Effective mass along ∇x from the ground state's density, in a hexagonal lattice with space group P6₃/mmc

In the infinite continuum, H = −∇² + (∇²√ρ)/√ρ has ground state √ρ, where

ρ = 1 − 0.5 C₁ + 0.4 C₂
C₁ = [sin x − sin y − sin(x − y)] sin z
C₂ = cos(2x − y) + cos(x − 2y) + cos(x + y)

The coordinates are the phases of the reciprocal basis vectors, in which ∇² = ∂x² + ∂x∂y + ∂y² + 0.5∂z². For small k along ∇x the lowest band is φ|k|². Bound φ = m/m*, which is also a mean-field condensate's superfluid fraction at this density.

Bounds and percentage ranges are rounded outwards (lower limits down, upper ones up). Percentages come from the printed numbers.

For periodic u, the state √ρ exp(iκ(x + u)) has energy κ²J, where J = ⟨ρ|∇(x + u)|²⟩ is a mean over the cell. The best u is exact to order κ², so φ = min J. Subdividing the cell proves 0.08 ≤ ρ ≤ 3.5, so φ ≥ 0.08. By Cauchy–Schwarz, any conserved current also gives a lower bound. A uniform one gives φ ≥ 1/⟨1/ρ⟩ ≥ 0.62. At fixed x, ρ averages to 1, so no u(x) improves on φ ≤ 1.

Any u has a residual r = ∇·ρ∇(x + u), and correcting it would lower J by exactly ⟨r (−∇·ρ∇)⁻¹ r⟩. Replacing ρ there by its extremes puts the minimum between J − R/0.08 and J − R/3.5, where R = ⟨r (−∇²)⁻¹ r⟩. These 20 waves are needed, with −∇²f = tf:

wave | t | mean square
f₁ = cos x sin z | 1.5 | 1/4
f₂ = cos y sin z + cos(x − y) sin z | 1.5 | 1/2
f₃ = sin(2x − y) + sin(x + y) | 3 | 1
f₄ = sin x | 1 | 1/2
f₅ = sin y + sin(x − y) | 1 | 1
f₆ = sin x cos 2z | 3 | 1/4
f₇ = sin y cos 2z + sin(x − y) cos 2z | 3 | 1/2
f₈ = sin 2x | 4 | 1/2
f₉ = sin 2y + sin(2x − 2y) | 4 | 1
f₁₀ = cos 2x sin z | 4.5 | 1/4
f₁₁ = cos 2y sin z + cos(2x − 2y) sin z | 4.5 | 1/2
f₁₂ = sin(2x − y) cos 2z + sin(x + y) cos 2z | 5 | 1/2
f₁₃ = sin 2x cos 2z | 6 | 1/4
f₁₄ = sin 2y cos 2z + sin(2x − 2y) cos 2z | 6 | 1/2
f₁₅ = cos(3x − y) sin z + cos(2x + y) sin z | 7.5 | 1/2
f₁₆ = cos(3x − 2y) sin z + cos(x + 2y) sin z | 7.5 | 1/2
f₁₇ = cos(2x − 3y) sin z + cos(x − 3y) sin z | 7.5 | 1/2
f₁₈ = sin 3x | 9 | 1/2
f₁₉ = sin 3y + sin(3x − 3y) | 9 | 1
f₂₀ = sin(4x − 2y) + sin(2x + 2y) | 12 | 1

∇x·∇C₁ = f₁ − 0.5 f₂ and ∇x·∇C₂ = −1.5 f₃. So u = 0 has r = −0.5 f₁ + 0.25 f₂ − 0.6 f₃ and R = 0.5²×(1/4)/1.5 + 0.25²×(1/2)/1.5 + 0.6²×1/3 ≈ 0.1825, giving −1.29 ≤ φ ≤ 0.95, which gains nothing from below. Next vary u in f₁, f₂ and f₃.

−∇·(C₁∇f₁) = −(3/8) f₃ + (1/8) f₅ − (3/8) f₇ + (1/2) f₈ + (5/8) f₁₂ − (3/4) f₁₃
−∇·(C₂∇f₁) = (3/4) f₁₁ + (3/2) f₁₅
−∇·(C₁∇f₂) = (3/8) f₃ − (1/4) f₄ + (1/8) f₅ + (3/4) f₆ − (3/8) f₇ − (1/2) f₉ − (5/8) f₁₂ + (3/4) f₁₄
−∇·(C₂∇f₂) = (3/2) f₁₀ + (3/4) f₁₁ + (3/2) f₁₆ + (3/2) f₁₇
−∇·(C₁∇f₃) = −(3/2) f₁ + (3/4) f₂ + 3 f₁₀ − (3/2) f₁₁ − (9/4) f₁₅ + (9/4) f₁₆
−∇·(C₂∇f₃) = (3/4) f₃ + (9/2) f₁₈ + (9/4) f₁₉ + 3 f₂₀

With coefficients c₁, c₂ and c₃, J = 1 + 0.25 c₁ − 0.25 c₂ + 1.2 c₃ + 0.375 c₁² + 0.375 c₁c₃ + 0.75 c₂² − 0.375 c₂c₃ + 3.3 c₃². Near its minimum, u = −0.25 f₁ + 0.13 f₂ − 0.16 f₃ has J ≈ 0.856 and
r = −0.005 f₁ − 0.005 f₂ − 0.00075 f₃ − 0.01625 f₄ − 0.0075 f₅ + 0.04875 f₆ + 0.0225 f₇ − 0.0625 f₈ − 0.0325 f₉ − 0.318 f₁₀ + 0.156 f₁₁ − 0.11875 f₁₂ + 0.09375 f₁₃ + 0.04875 f₁₄ + 0.33 f₁₅ − 0.258 f₁₆ − 0.078 f₁₇ + 0.288 f₁₈ + 0.144 f₁₉ + 0.192 f₂₀.
Then R ≈ 0.0336 (its largest parts being 22% from f₁₅, 17% from f₁₀ and 14% from f₁₈), so 0.43 ≤ φ ≤ 0.85. The best u has the symmetry of ∇x·∇ρ, and all such waves up to a cutoff give:

symmetrized waves in u | J ≤ | φ ≥ | φ ≤ | width/(1 − φ) | time
8 with t ≤ 3 | 0.86 | 0.44 | 0.85 | 233% | 9 ms
18 with t ≤ 5.5 | 0.85 | 0.59 | 0.85 | 148% | 1 ms
42 with t ≤ 11 | 0.831 | 0.775 | 0.829 | 31% | 2 ms
96 with t ≤ 19.5 | 0.826 | 0.808 | 0.826 | 10% | 23 ms
213 with t ≤ 35.5 | 0.8242 | 0.8209 | 0.8241 | 1.8% | 20 ms
484 with t ≤ 61.5 | 0.82380 | 0.82348 | 0.82380 | 0.18% | 51 ms

So 1.21388 ≤ m*/m ≤ 1.21436. The table's percentages take 1 − φ as 0.1762. Second order in ρ − 1 gives 1 − 0.1825, which is provably too low, by 3.3% to 3.6% of 1 − φ. Along ∇z, φ lies in [0.922, 0.923], so that direction is lighter.

Changing the modulation gives:

ρ | second order | certified φ
1 − 0.25 C₁ + 0.2 C₂ | 0.954 | [0.957, 0.958]
1 + 0.4 C₂ | 0.880 | [0.878, 0.879]